The monomer–dimer gas on a two-dimensional net with coordination 2, 3, 5 and 6

The infinite net has sites A to E in each cell (r₁,r₂). The bonds are A–A(0,1), A–D, A–D(0,−1), A–E, A–E(0,−1), B–C, B–E, B–E(0,−1), C–D(−1,0), D–D(0,1), E–E(0,1) and their translates, where a bare letter means cell 0. Dimers cover bonds, no two sharing a site, with activity z = 2. Bound the pressure p = lim (ln Z)/N per site.

Bounds are rounded outwards (lower ones down, upper ones up). Gaps and percentages come from the printed numbers.

By Heilmann–Lieb the matching polynomial's roots are real, with squares x ≤ 4(6 − 1) = 20. So p is the mean of g(x) = ½ ln(1 + 2x), whose derivatives alternate in sign. By Godsil, ⟨xᵏ⟩ counts closed walks of length 2k on the tree of self-avoiding paths.

From A, the paths of 1, 2, … steps number 6, 28, 100, 322, 1046, and the closed walks of 2, 4, … steps 6, 6² + 4×5 + 2×4 = 64, 6³ + 2×6×28 + 4×5² + 2×4² + 100 = 784, then 10186 and 136720.
From B, the paths of 1, 2, … steps number 3, 11, 46, 176, 624, and the closed walks of 2, 4, … steps 3, 3² + 1 + 2×5 = 20, 3³ + 2×3×11 + 1² + 2×5² + 46 = 190, then 2142 and 26420.
From C, the paths of 1, 2, … steps number 2, 6, 28, 114, 426, and the closed walks of 2, 4, … steps 2, 2² + 2 + 4 = 10, 2³ + 2×2×6 + 2² + 4² + 28 = 80, then 818 and 9524.
From D, the paths of 1, 2, … steps number 5, 19, 74, 278, 952, and the closed walks of 2, 4, … steps 5, 5² + 2×5 + 1 + 2×4 = 44, 5³ + 2×5×19 + 2×5² + 1² + 2×4² + 74 = 472, then 5626 and 71402.
From E, the paths of 1, 2, … steps number 6, 24, 86, 300, 1000, and the closed walks of 2, 4, … steps 6, 6² + 4×5 + 2×2 = 60, 6³ + 2×6×24 + 4×5² + 2×2² + 86 = 698, then 8762 and 114996.
With five rings of 3 bonds per cell, the mean first departs from that on the tree of all non-reversing paths at k = 3: 2254/5 − 6×5/5 = 2224/5.

For k = 0, 1, …, the moments mₖ = ⟨xᵏ⟩ begin 1, 22/5, 198/5, 2224/5, 27534/5, 359062/5, 4831848/5, 66377592/5. The means of (20 − x)xᵏ begin 78/5, 242/5, 1736/5, 16946/5, 191618/5, 2349392/5.

A Gauss, Radau or Lobatto rule replaces the spectrum by a few weighted nodes with the same moments up to order K, fixing none, one or both ends of x's range as nodes. The others are the roots of a polynomial that is orthogonal under the weight which vanishes at those ends. The rule integrates a Hermite interpolant of g, whose remainder has one sign, so rules with a node at 0 give lower bounds and the others upper bounds.
K = 1: Lobatto gives (39/50) g(0) + (11/50) g(20), so p ≥ 0.408.
   Gauss gives g(22/5), so p ≤ 1.142.
K = 2: Radau gives (23/45) g(0) + (22/45) g(9), so p ≥ 0.719.
   Radau gives 0.9232 g(121/39) + (253/3295) g(20) ≈ 0.912 + 0.143, so p ≤ 1.055.
K = 3: Lobatto gives 0.44265 g(0) + 0.52602 g(868/121) + 0.031327 g(20) ≈ 0 + 0.718 + 0.058, so p ≥ 0.776.
   Gauss, from the roots of 253x² − 3382x + 4862, gives 0.72633 g(1.6384) + 0.2737 g(11.73) ≈ 0.5278 + 0.4375, so p ≤ 0.966.
K = 4: Radau, from the roots of 2431x² − 41349x + 126389, gives 0.3222 g(0) + 0.4902 g(3.995) + 0.1876 g(13.01) ≈ 0 + 0.538 + 0.309, so p ≥ 0.847.
   Radau, from the roots of 19211x² − 225419x + 271809, gives 0.67553 g(1.3645) + 0.3127 g(10.37) + 0.01181 g(20) ≈ 0.445 + 0.481 + 0.022, so p ≤ 0.948.
K = 5: Lobatto, from the roots of 10067x² − 156975x + 421129, gives 0.2929 g(0) + 0.4853 g(3.443) + 0.2174 g(12.15) + 0.004378 g(20) ≈ 0 + 0.501 + 0.351 + 0.008, so p ≥ 0.860.
   Gauss, from the roots of 203605x³ − 4267893x² + 21343307x − 15465492, gives 0.54573 g(0.86952) + 0.313768 g(6.363) + 0.140505 g(13.73) ≈ 0.27494 + 0.41092 + 0.23524, so p ≤ 0.922.

Gaps are relative to the last row's midpoint, p ≈ 0.897, and some odd K are skipped.
K | p ≥ | p ≤ | gap/p
6 | 0.881 | 0.916 | 3.9%
7 | 0.884 | 0.907 | 2.6%
8 | 0.891 | 0.905 | 1.6%
10 | 0.8948 | 0.9002 | 0.60%
12 | 0.8962 | 0.8985 | 0.26%
These rules and 12 exact moments took 1 s. The Mayer series begins 22/5 − 198/5 + 8896/15 − 55068/5 ≈ −10456, with growing terms. Over a range of z, K = 8 gives:
z | p ≥ | p ≤
1/2 | 0.46497 | 0.46552
1 | 0.6618 | 0.6654
2 | 0.891 | 0.905
4 | 1.143 | 1.179
8 | 1.411 | 1.481
20 | 1.776 | 1.909

The covered share of the sites is ρ = ⟨zx/(1 + zx)⟩. Its derivatives in x alternate too, and the rules without the top node are Padé approximants. These are the first few.
ρ ≤ 22z/(5 + 22z) ≤ 0.8980
ρ ≥ 22z/(5 + 45z) ≥ 0.4631
ρ ≤ (5566z + 24310z²)/(1265 + 16910z + 24310z²) ≤ 0.8190
ρ ≥ (53482z + 428340z²)/(12155 + 206745z + 631945z²) ≥ 0.6163
K = 12 gives 0.715 ≤ ρ ≤ 0.726. The Bethe approximation, which ignores rings, gives p ≈ 0.8999, and that lies 0.16% of p above the upper bound.